Completing the square for a quadratic-plus-octic potential in three dimensions

(a) A particle in three dimensions has H = −∇² + V with V = r⁸/4 − r² (ħ²/2m = 1). E₀ is its lowest energy. Bound E₀ from below by factorizing H, and from above by a trial state.
(b) As in (a), with V = r⁸/2 − r².
(c) As in (a), with V = 9r⁸ − r².

Bounds are rounded outwards (lower ones down, upper ones up). Gaps, and the percentages by which bounds miss, come from the rounded numbers as printed.

(a) The ground state has no node, so work among radial states. Here ∇²ψ = ψ″ + 2ψ′/r, with weight r².

For real W(r), integrating ‖ψ′ + Wψ‖² by parts gives H = A†A + U, with A = d/dr + W and U = V + div W − W², where div W = W′ + 2W/r (it is enough to treat ψ that vanish near r = 0). As A†A ≥ 0, E₀ ≥ inf U, and a number lies under U if the difference can be written with no negative term.

With W = ar, U = r⁸/4 − (a² + 1)r² + 3a, and inf U is largest near a = 1.14. For W = r,
  div W = 3 and W² = r²
  U = r⁸/4 − 2r² + 3
  U − 11/10 = r⁸/4 − 2r² + 19/10 = (1/4)(r⁴ − 8/5)² + (4/5)(r² − 5/4)² + 1/100 ≥ 0
so E₀ ≥ 11/10 = 1.1.

Upper bound. The mean energy of any trial state is at least E₀. The state ψ = e^(−ar²/2) has ⟨rⁿ⁺²⟩/⟨rⁿ⟩ = (n + 3)/(2a), and kinetic energy 3a/2. So ⟨H⟩ = 3a/2 + 945/(64a⁴) − 3/(2a), which has a minimum near a = 1.99, and a = 2 gives E₀ ≤ 3 + 945/1024 − 3/4 = 3249/1024 < 3.18.

A more flexible state does better. Take ψ = (1 + 2r²)φ with φ = e^(−3r²/2), so that ψ′/φ = r − 6r³. Averaging over the normalized φ², ⟨rⁿ⁺²⟩/⟨rⁿ⟩ = (n + 3)/6, so ⟨r²⟩ = 1/2, ⟨r⁴⟩ = 5/12, ⟨r⁶⟩ = 35/72, ⟨r⁸⟩ = 35/48, ⟨r¹⁰⟩ = 385/288 and ⟨r¹²⟩ = 5005/1728. Then
  norm = ⟨4r⁴ + 4r² + 1⟩ = 5/3 + 2 + 1 = 14/3
  kinetic = ⟨36r⁶ − 12r⁴ + r²⟩ = 35/2 − 5 + 1/2 = 13
  potential = ⟨r¹² + r¹⁰ + r⁸/4 − 4r⁶ − 4r⁴ − r²⟩ = 5005/1728 + 385/288 + 35/192 − 35/18 − 5/3 − 1/2 = 263/864
and E₀ ≤ (13 + 263/864)/(14/3) = 11495/4032 < 2.86.

So 1.10 ≤ E₀ ≤ 2.86, a gap of 50% of the zero-point energy (3.49). Numerically (uncertified) E₀ ≈ 2.741. On the same scale the lower bound misses it by 47%, and the upper bounds 3.18 and 2.86 by 13% and 3.4%. In the numerical state, ⟨A†A⟩ makes up 39% of E₀ − 11/10 and ⟨U − 11/10⟩ the other 61%.

(b) With W = ar, U = r⁸/2 − (a² + 1)r² + 3a, and inf U is largest near a = 1.34. For W = r,
  div W = 3 and W² = r²
  U = r⁸/2 − 2r² + 3
  U − 3/2 = r⁸/2 − 2r² + 3/2 = (r² − 1)²(r⁴/2 + r² + 3/2) ≥ 0
so E₀ ≥ 3/2 = 1.5.

Upper bound. The state ψ = e^(−ar²/2) has ⟨rⁿ⁺²⟩/⟨rⁿ⟩ = (n + 3)/(2a), and kinetic energy 3a/2. So ⟨H⟩ = 3a/2 + 945/(32a⁴) − 3/(2a), which has a minimum near a = 2.31, and a = 5/2 gives E₀ ≤ 15/4 + 189/250 − 3/5 = 1953/500 < 3.91.

A more flexible state does better. Take ψ = (1 + 2r²)φ with φ = e^(−7r²/4), so that ψ′/φ = r/2 − 7r³. Averaging over the normalized φ², ⟨rⁿ⁺²⟩/⟨rⁿ⟩ = (n + 3)/7, so ⟨r²⟩ = 3/7, ⟨r⁴⟩ = 15/49, ⟨r⁶⟩ = 15/49, ⟨r⁸⟩ = 135/343, ⟨r¹⁰⟩ = 1485/2401 and ⟨r¹²⟩ = 19305/16807. Then
  norm = ⟨4r⁴ + 4r² + 1⟩ = 60/49 + 12/7 + 1 = 193/49
  kinetic = ⟨49r⁶ − 7r⁴ + r²/4⟩ = 15 − 15/7 + 3/28 = 363/28
  potential = ⟨2r¹² + 2r¹⁰ + r⁸/2 − 4r⁶ − 4r⁴ − r²⟩ = 38610/16807 + 2970/2401 + 135/686 − 60/49 − 60/49 − 3/7 = 28689/33614
and E₀ ≤ (363/28 + 28689/33614)/(193/49) < 3.51.

So 1.50 ≤ E₀ ≤ 3.51, a gap of 50% of the zero-point energy (3.99). Numerically (uncertified) E₀ ≈ 3.397. On the same scale the lower bound misses it by 48%, and the upper bounds 3.91 and 3.51 by 13% and 2.8%. In the numerical state, ⟨A†A⟩ makes up 50% of E₀ − 3/2 and ⟨U − 3/2⟩ the other 50%.

(c) With W = ar, U = 9r⁸ − (a² + 1)r² + 3a, and inf U is largest near a = 2.54. For W = 3r,
  div W = 9 and W² = 9r²
  U = 9r⁸ − 10r² + 9
  U − 4 = 9r⁸ − 10r² + 5 = (r² − 2/3)²(9r⁴ + 12r² + 11) + (r² − 1/3)² ≥ 0
so E₀ ≥ 4.

Upper bound. The state ψ = e^(−ar²/2) has ⟨rⁿ⁺²⟩/⟨rⁿ⟩ = (n + 3)/(2a), and kinetic energy 3a/2. So ⟨H⟩ = 3a/2 + 8505/(16a⁴) − 3/(2a), which has a minimum near a = 4.22, and a = 4 gives E₀ ≤ 6 + 8505/4096 − 3/8 = 31545/4096 < 7.71.

A more flexible state does better. Take ψ = (1 + 2r²)φ with φ = e^(−3r²), so that ψ′/φ = −12r³ − 2r. Averaging over the normalized φ², ⟨rⁿ⁺²⟩/⟨rⁿ⟩ = (n + 3)/12, so ⟨r²⟩ = 1/4, ⟨r⁴⟩ = 5/48, ⟨r⁶⟩ = 35/576, ⟨r⁸⟩ = 35/768, ⟨r¹⁰⟩ = 385/9216 and ⟨r¹²⟩ = 5005/110592. Then
  norm = ⟨4r⁴ + 4r² + 1⟩ = 5/12 + 1 + 1 = 29/12
  kinetic = ⟨144r⁶ + 48r⁴ + 4r²⟩ = 35/4 + 5 + 1 = 59/4
  potential = ⟨36r¹² + 36r¹⁰ + 9r⁸ − 4r⁶ − 4r⁴ − r²⟩ = 5005/3072 + 385/256 + 105/256 − 35/144 − 5/12 − 1/4 = 24271/9216
and E₀ ≤ (59/4 + 24271/9216)/(29/12) < 7.20.

So 4.00 ≤ E₀ ≤ 7.20, a gap of 44% of the zero-point energy (7.20). Numerically (uncertified) E₀ ≈ 6.972. On the same scale the lower bound misses it by 41%, and the upper bounds 7.71 and 7.20 by 10% and 3.2%. In the numerical state, ⟨A†A⟩ makes up 18% of E₀ − 4 and ⟨U − 4⟩ the other 82%.